The Ising ferromagnet in a field on a two-dimensional net with coordination 4 and 6, from its Lee–Yang zeros

The infinite net has sites A, B, C and D in each cell (r₁,r₂). The bonds are A–B, A–B(1,0), A–C, A–C(0,−1), A–D(0,−1), A–D(1,−1), B–C, B–D, C–D(1,0) and their translates, where a bare letter means cell 0. Relative to all spins up, each bond of unlike spins has weight u = e^(−2βJ) = 3/5, and each down spin z = e^(−2βh) = 1/3. Bound p = lim (ln Z)/N per site.

Bounds, including that on the zeros' angle, are rounded outwards (lower ones down, upper ones up). Gaps come from the printed numbers.

By Lee and Yang all zeros lie at z = e^(iθ), so p is the mean of g(x) = ½ ln(4/9 + (1/3)x) over x = 2 − 2cos θ in [0, 4], and g's derivatives alternate in sign. The cluster expansion p = Σ bₖzᵏ gives cₖ = ⟨cos kθ⟩ = −k bₖ, and then ⟨x⟩ = 2 − 2c₁, ⟨x²⟩ = 6 − 8c₁ + 2c₂, and so on.

A cell has three sites of coordination 4 and one site of coordination 6, nine bonds, two triangles and three four-rings. Expanding the density of down spins on Weitz's tree of self-avoiding walks gives, per cell of four sites:
4b₁ = 3u⁴ + u⁶, so c₁ ≈ −0.1089
4b₂ = 3u⁶ + (3/2)u⁸ − 6u¹⁰ − (1/2)u¹², so c₂ ≈ −0.06390
4b₃ = 5u⁸ + 9u¹⁰ − 41u¹² + 19u¹⁴ + 9u¹⁶ + (1/3)u¹⁸, so c₃ ≈ −0.04996
4b₄ = 17u¹⁰ + (33/2)u¹² − 183u¹⁴ + (691/4)u¹⁶ + 66u¹⁸ − 78u²⁰ − 12u²² − (1/4)u²⁴, so c₄ ≈ −0.04773
4b₅ = 3u¹⁰ + 54u¹² − 32u¹⁴ − 585u¹⁶ + 837u¹⁸ + (2728/5)u²⁰ − 1260u²² + 231u²⁴ + 192u²⁶ + 15u²⁸ + (1/5)u³⁰, so c₅ ≈ −0.04422
4b₆ = 21u¹² + 141u¹⁴ − (649/2)u¹⁶ − 1640u¹⁸ + (6585/2)u²⁰ + 4101u²² − (24487/2)u²⁴ + 5680u²⁶ + (5857/2)u²⁸ − 1561u³⁰ − (755/2)u³² − 18u³⁴ − (1/6)u³⁶, so c₆ ≈ −0.03834
The next cₖ are about −0.0357, −0.0328, −0.0294.

For k = 0, 1, …, the moments mₖ = ⟨xᵏ⟩ begin 1, 34652/15625, then about 6.74312, 22.5991, 79.3184, 286.018. The means of (4 − x)xᵏ begin 27848/15625, then about 2.12779, 4.37339, 11.0779, 31.2559. These means, and the rules and series below, use the unrounded cₖ.

A Gauss, Radau or Lobatto rule replaces the spectrum by a few weighted nodes with the same moments up to order K, fixing none, one or both ends of x's range as nodes. The others are the roots of a polynomial that is orthogonal under the weight which vanishes at those ends. The rule integrates a Hermite interpolant of g, whose remainder has one sign, so rules with a node at 0 give lower bounds and the others upper bounds.
K = 1: Lobatto gives 0.4456 g(0) + 0.5544 g(4) ≈ −0.1807 + 0.1595, so p ≥ −0.022.
   Gauss gives g(2.218), so p ≤ 0.085.
K = 2: Radau gives 0.2706 g(0) + 0.7294 g(3.041) ≈ −0.1097 + 0.1375, so p ≥ 0.027.
   Radau gives 0.6351 g(1.194) + 0.3649 g(4) ≈ −0.054 + 0.105, so p ≤ 0.051.
K = 3: Lobatto gives 0.18676 g(0) + 0.532356 g(2.0554) + 0.280885 g(4) ≈ −0.0757 + 0.0324 + 0.0808, so p ≥ 0.0375.
   Gauss, from the roots of x² − 4.189321x + 2.547658, gives 0.45464 g(0.73821) + 0.54536 g(3.4511) ≈ −0.0842 + 0.1273, so p ≤ 0.0431.
K = 4: Radau, from the roots of x² − 5.059x + 5.192, gives 0.1378 g(0) + 0.4143 g(1.431) + 0.44789 g(3.6278) ≈ −0.0559 − 0.0169 + 0.1126, so p ≥ 0.0398.
   Radau, from the roots of x² − 3.19493x + 1.36049, gives 0.34935 g(0.50595) + 0.4284 g(2.689) + 0.22226 g(4) ≈ −0.08546 + 0.06281 + 0.06394, so p ≤ 0.0413.

Gaps are relative to the last row's midpoint, p ≈ 0.0407.
K | p ≥ | p ≤ | gap/p
5 | 0.04042 | 0.04083 | 1.0%
6 | 0.04058 | 0.04071 | 0.32%
7 | 0.040631 | 0.040665 | 0.084%
8 | 0.0406448 | 0.0406545 | 0.024%
9 | 0.0406486 | 0.0406516 | 0.0074%
These rules and 9 exact moments took 2 s. Up to K = 1 the lower rules don't beat the trivial p ≥ 0. The cluster expansion begins with about 0.03629 + 0.003550 + 0.0006168 + 0.0001473 ≈ 0.04060. Over a range of z, until the bounds grow wide, K = 8 gives:
z | p ≥ | p ≤
1/10 | 0.011223 | 0.011224
1/4 | 0.029529 | 0.029531
1/3 | 0.040644 | 0.040655
1/2 | 0.06548 | 0.06583
3/4 | 0.107 | 0.119

The magnetization is M = ⟨(8/9)/(4/9 + (1/3)x)⟩. That function's derivatives have the opposite signs, so the K = 9 rules swap sides and give 0.907805 ≤ M ≤ 0.907862. The lowest node of the upper rule for p, x = 0.16496, proves that zeros come within 0.409 radians of z = 1.